Weighted clusters for the SU(4) Heisenberg model on a bond-depleted square lattice, J = (0.5, 0.8, 1)

SU(4) spins, each with four colours, sit on an infinite square lattice with 3/8 of its bonds removed. Its 2D cell has four sites (A, B1, B2, C), and A(1,0) is A shifted by (1,0) cells. Each cell's five bonds form three symmetry classes:
class 1, J₁ = 0.5: A–A(1,0) (making chains)
class 2, J₂ = 0.8: A–B1, A–B2 (making three-site paths)
class 3, J₃ = 1: B1–C, B2–C(0,−1) (making three-site paths)
H = Σ J Pᵢⱼ counts each bond once. Pᵢⱼ swaps two sites' colours. Bound the ground-state energy per site, e.

Bounds are rounded outwards (lower ones down, upper ones up). Gaps and percentages come from the printed numbers.

Let p₁, p₂, p₃ be the means of ⟨P⟩ over each class. Then e = 0.125 p₁ + 0.4 p₂ + 0.5 p₃. The contents of Young diagrams with at most four rows show p₂ ≥ −1 on a bond, p₃ ≥ −1 on a bond and 2p₁ + 2p₂ ≥ −3 on a four-arm star (A, B1, B2, A(1,0), A(−1,0)). Multiplying by 0.275, 0.5 and 0.0625 and summing gives e ≥ −0.9625.

Any state bounds e from above. These repeat a unit along the given cell vectors, perhaps with commuting or disjoint gates on top, so that interval arithmetic can evaluate them on the infinite lattice.
optimized unit | repeated by | e ≤
eight unentangled spins | (2,0) (1,−1) | 10⁻⁶
two 8-site clusters | (4,0) (2,−1) | −0.6686
two 8-site clusters joined by three 2-site gates | (4,0) (2,−1) | −0.6945

For Anderson's cluster bound, spread one cell's total couplings, 0.5 for p₁, 1.6 for p₂ and 2 for p₃, over the matching terms in a cluster, to make an operator W. Averaged over its symmetry copies, ⟨W⟩ = 4e in the ground state, so e ≥ λ/4 for its lowest eigenvalue λ. The weights can be tuned, and other terms added with weights that cancel over equivalent places, since neither changes that average. These are four of 17 clusters tried with tuned weights, each the best trade-off of bound and simplicity in its size range, except II, picked as a weaker contrast:
I, A with its four neighbours and two further sites: A, A(1,0), A(−1,0), B1, B2, C, C(0,−1)
II, B1 with its two neighbours and four further sites: B1, A, C, A(1,0), A(−1,0), B2(1,0), B2(−1,0)
III, A with its four neighbours and four further sites: A, A(1,0), A(−1,0), B1, B2, C, C(0,−1), B1(0,−1), B2(0,1)
IV, a class-3 bond with its two neighbours and six further sites: B1, C, A, B2(0,1), A(0,1), B2, B1(0,1), C(0,−1), A(1,0), A(−1,0)

The table has certified lower bounds on e, with the number of free weights in brackets. The gap is from a row's best bound to the best trial state's energy, relative to 0.9508, that state's depth below the infinite-temperature energy 0.25625.
cluster | sites | bonds by class | equal weights | tuned weights | added pair terms | added three-site terms | gap | seconds
I | 7 | 2+2+2 | −0.8143 | none free | none free | none free | 13% | 0.1
II | 7 | 2+3+1 | −0.9267 | −0.9263 (1) | −0.9200 (2) | −0.9198 (4) | 24% | 0.6
III | 9 | 2+2+4 | −0.7926 | −0.7821 (1) | none free | not run | 9.2% | 0.8
IV | 10 | 2+4+3 | −0.8313 | −0.7868 (5) | −0.7805 (15) | not run | 9.0% | 7
On IV, tuned weights close 33% of the gap from −0.8313 and added pair terms 4.6%.

Number the sites of III from 1 to 9. Each row's terms share its weight evenly.
for | terms | equal weight | mean in a ground state of that W | tuned weight
p₁ | 1–2, 1–3 | 0.5 | −0.273 | 0.5
p₂ | 1–4, 1–5 | 1.6 | −0.801 | 1.6
p₃ | 4–6, 5–7 | 1 | −0.787 | 1.5
p₃ | 6–9, 7–8 | 1 | −0.966 | 0.5
Equal weights let p₃ be −0.966 on 6–9 but −0.787 on the equivalent 4–6. Tuning gives these two terms the weights 0.25 and 0.75, and both means become −0.900 in a mixture of the tuned W's lowest states. For the Young diagrams [4,2,2,1], [3,3,2,1], [3,2,2,2], [4,3,1,1], [5,2,1,1], W's lowest levels are −3.1284, −3.1250, −3.0758, −2.9950, −2.8913, and no other sector goes below the least of them. With these rounded weights, interval Cholesky factorization proves W ≥ −3.1285, so e ≥ −0.7822. The table's −0.7821 comes from a separate certificate, with the weights tuned to seven decimals.

The best lower bound is the table's entry for IV with added pair terms, whose certificate isn't printed. So −0.7805 ≤ e ≤ −0.6945, which is 0.6945 to 0.7805 below the unentangled state's 0.
uncertified mean | optimum of cluster IV | best trial state | difference × coefficient in e
p₁ | −0.2296 | 0.1159 | 0.0432
p₂ | −0.7469 | −0.6511 | 0.0383
p₃ | −0.9060 | −0.8972 | 0.0044
The last column adds up to 0.0859, which differs from cluster IV's gap of 0.0860 owing to rounding.

Reusing cluster I, without added terms, at other values of J₂ gives these bounds, beside its uncertified means:
J₂ | e ≥ | p₁ | p₂ | p₃
0.2 | −0.6412 | −0.96 | −0.25 | −0.99
0.4 | −0.6783 | −0.78 | −0.44 | −0.98
0.6 | −0.7356 | −0.16 | −0.76 | −0.97
1 | −0.8966 | −0.06 | −0.84 | −0.94
1.2 | −0.9816 | −0.04 | −0.86 | −0.92
1.6 | −1.1576 | 0.002 | −0.90 | −0.88
Used as a trial state at another J₂, the original ground state has energy e + (0.5 p₂)(J₂ − 0.8), which can't be below that row's bound. Since e ≤ −0.6945, J₂ = 0.2 gives p₂ ≤ (−0.6412 + 0.6945)/(−0.3) ≤ −0.177.